Contact forces on a line: energy bounds for AABB and AAABB with masses 6 : 1

Particles on a continuous line, at zero total momentum, have H = Σpᵢ²/2mᵢ − Σgᵢⱼ δ(xᵢ − xⱼ), with ħ = 1, masses m_A = 6 and m_B = 1, and couplings g_AA = 3, g_AB = 1 and g_BB = 0. Like particles are bosons. Bound the bottom E of the spectrum of AABB and AAABB, and test its stability.

Bounds given as decimals are rounded outwards (lower ones down, upper ones up), and decimal values of ε down. Percentages come from the printed numbers.

Pairs. If the kinetic energy is shared out as Σaᵢⱼpᵢⱼ², with pᵢⱼ conjugate to xᵢ − xⱼ, each attractive pair contributes at least −g²/4a. With μ the reduced mass, the naive a = 1/[2μ(N − 1)], for N particles, drops the pairs' overall motion, and Hall and Post's a = (mᵢ + mⱼ)/(2μΣm) does not. Their optimized version also mixes spectators' momenta into each pᵢⱼ (particles are numbered alphabetically). Percentages are gaps to the best upper bound, relative to its size.
For AABB, the attractive pairs AA and AB get a = (1/18, 7/36) and E ≥ −81/2 + 4 × (−9/7) = −639/14 (171%), or a = (1/7, 7/24) and E ≥ −63/4 + 4 × (−6/7) = −537/28 (14%). With p₁₂ = (p₁ − p₂)/2 and p₁₃ = (p₁ − p₃)/2 + (119/248)p₂ + (14/31)p₄, the shares can be a = (0.1662, 0.2758), rounded down, and E ≥ −17.17 (1.8%).
For AAABB, the attractive pairs AA and AB get a = (1/24, 7/48) and E ≥ 3 × (−54) + 6 × (−12/7) = −1206/7 (180%), or a = (1/10, 49/240) and E ≥ 3 × (−45/2) + 6 × (−60/49) = −7335/98 (22%). With p₁₂ = (p₁ − p₂)/2 and p₁₄ = (p₁ − p₄)/2 + (23/48)(p₂ + p₃) + (11/24)p₅, the shares can be a = (0.1109, 0.1801), rounded down, and E ≥ −69.20 (12%).

Orderings. Cut space into the orderings of the particles, and split each contact's g into shares y and y′ for the two orderings that meet there. In one ordering, give the particles numbers u that step up by y from left to right. Completing the squares |∂ᵢΨ + 2mᵢuᵢΨ|², with Σmu shifted to 0, absorbs those shares and leaves the energy ε = −2[Σmu² − (Σmu)²/Σm], so E ≥ min ε. One choice is y = g/2. Another is Barta's, 2mᵢuᵢ = −∂ᵢ ln ψ for ψ = exp(−Σκᵢⱼ|xᵢ − xⱼ|) with κ = μg, and then ε is ψ's local energy. Mirror images are counted together.
For AABB, κ = 9 (AA), 6/7 (AB) and 0 (BB).
ordering | ε for y = g/2 | 2mu from ψ | its ε
AABB | −132/7 | −75/7, 51/7, 12/7, 12/7 | −237/14
ABAB | −55/7 | −75/7, 0, 9, 12/7 | −249/14
ABBA | −6 | −75/7, 0, 0, 75/7 | −1875/98
BAAB | −79/4 | −12/7, −9, 9, 12/7 | −1611/98
Halving is limited by BAAB, where u = (0, 1/2, 2, 5/2) and E ≥ −2[127/4 − (35/2)²/14] = −79/4 (17%). Barta's choice is limited by ABBA, and gives E ≥ −1875/98 (13%).
For AAABB, κ = 9 (AA), 6/7 (AB) and 0 (BB).
ordering | ε for y = g/2 | 2mu from ψ | its ε
AAABB | −342/5 | −138/7, −12/7, 114/7, 18/7, 18/7 | −3006/49
AABAB | −439/10 | −138/7, −12/7, 6/7, 18, 18/7 | −3102/49
AABBA | −198/5 | −138/7, −12/7, 6/7, 6/7, 138/7 | −3222/49
ABAAB | −1819/40 | −138/7, −6/7, 0, 18, 18/7 | −3090/49
ABABA | −25 | −138/7, −6/7, 0, 6/7, 138/7 | −3210/49
BAAAB | −70 | −18/7, −18, 0, 18, 18/7 | −2970/49
Halving is limited by BAAAB, where u = (0, 1/2, 2, 7/2, 4) and E ≥ −2[115 − 40²/20] = −70 (14%). Barta's choice is limited by AABBA, and gives E ≥ −3222/49 (6.9%).

Best shares. Maximizing min ε, with y + y′ ≥ g at each contact, is a convex problem, whose solution is rounded here. The last column compares its multipliers with the orderings' probabilities in the best one-term trial state shown below, each rounded so that they add up to 1. For AABB:
ordering | y | ε | probability
AABB | 1.5, 0.242, 0 | −16.88 | 0.440 / 0.426
ABAB | 0.832, 0.758, 0.162 | −16.87 | 0.143 / 0.137
ABBA | 0.838, 0, 0.838 | −16.86 | 0.012 / 0.011
BAAB | 0.168, 1.5, 0.168 | −16.88 | 0.405 / 0.426
So E ≥ −16.88, and with six decimals in y, E ≥ −16.8708 (0.027%, 0.06 s).
For AAABB:
ordering | y | ε | probability
AAABB | 1.5, 1.5, −0.054, 0 | −61.53 | 0.397 / 0.391
AABAB | 1.5, 0.536, 1.054, −0.129 | −61.54 | 0.102 / 0.098
AABBA | 1.5, 0.549, 0, 1.129 | −61.53 | 0.015 / 0.013
ABAAB | 1.128, 0.464, 1.5, −0.14 | −61.54 | 0.106 / 0.102
ABABA | 1.14, 0.451, 0.451, 1.14 | −61.57 | 0.007 / 0.006
BAAAB | −0.128, 1.5, 1.5, −0.128 | −61.53 | 0.373 / 0.390
So E ≥ −61.57, and with six decimals in y, E ≥ −61.5299 (0.012%, 0.03 s).

Upper bounds. The state exp(−Σ c × gap between neighbours) is continuous if each rate c depends only on the two groups that the gap separates, and an ordering then has weight Π1/c, as does its mirror image.
For AABB, ψ has c = 75/7 (A|ABB), 12/7 (B|AAB), 24/7 (AA|BB) and 75/7 (AB|AB), and the weighted mean of its ε gives E ≤ −16.86. A sum of six such terms gives −16.8663 (0.7 s).
For AAABB, ψ has c = 138/7 (A|AABB), 18/7 (B|AAAB), 150/7 (AA|ABB), 144/7 (AB|AAB) and 36/7 (BB|AAA), and the weighted mean of its ε gives E ≤ −61.51. A sum of six such terms gives −61.5228 (1.0 s).

Result. The same method bounds the fragments, whose energies are the break-up thresholds. For AABB, −16.8708 ≤ E ≤ −16.8663. The thresholds obey E(AAB) ≥ −15.1825, E(BB) + E(AA) ≥ −13.5000, E(ABB) ≥ −0.8616 and E(AB) + E(AB) ≥ −0.8572, so AABB is stable by at least 1.6. For AAABB, −61.5299 ≤ E ≤ −61.5228. The thresholds obey E(AAAB) ≥ −57.7615, E(AAA) + E(BB) ≥ −54.0000, E(AABB) ≥ −16.8708 and E(AAB) + E(AB) ≥ −15.6111, and the rest are no lower than the last, so AAABB is stable by at least 3.7.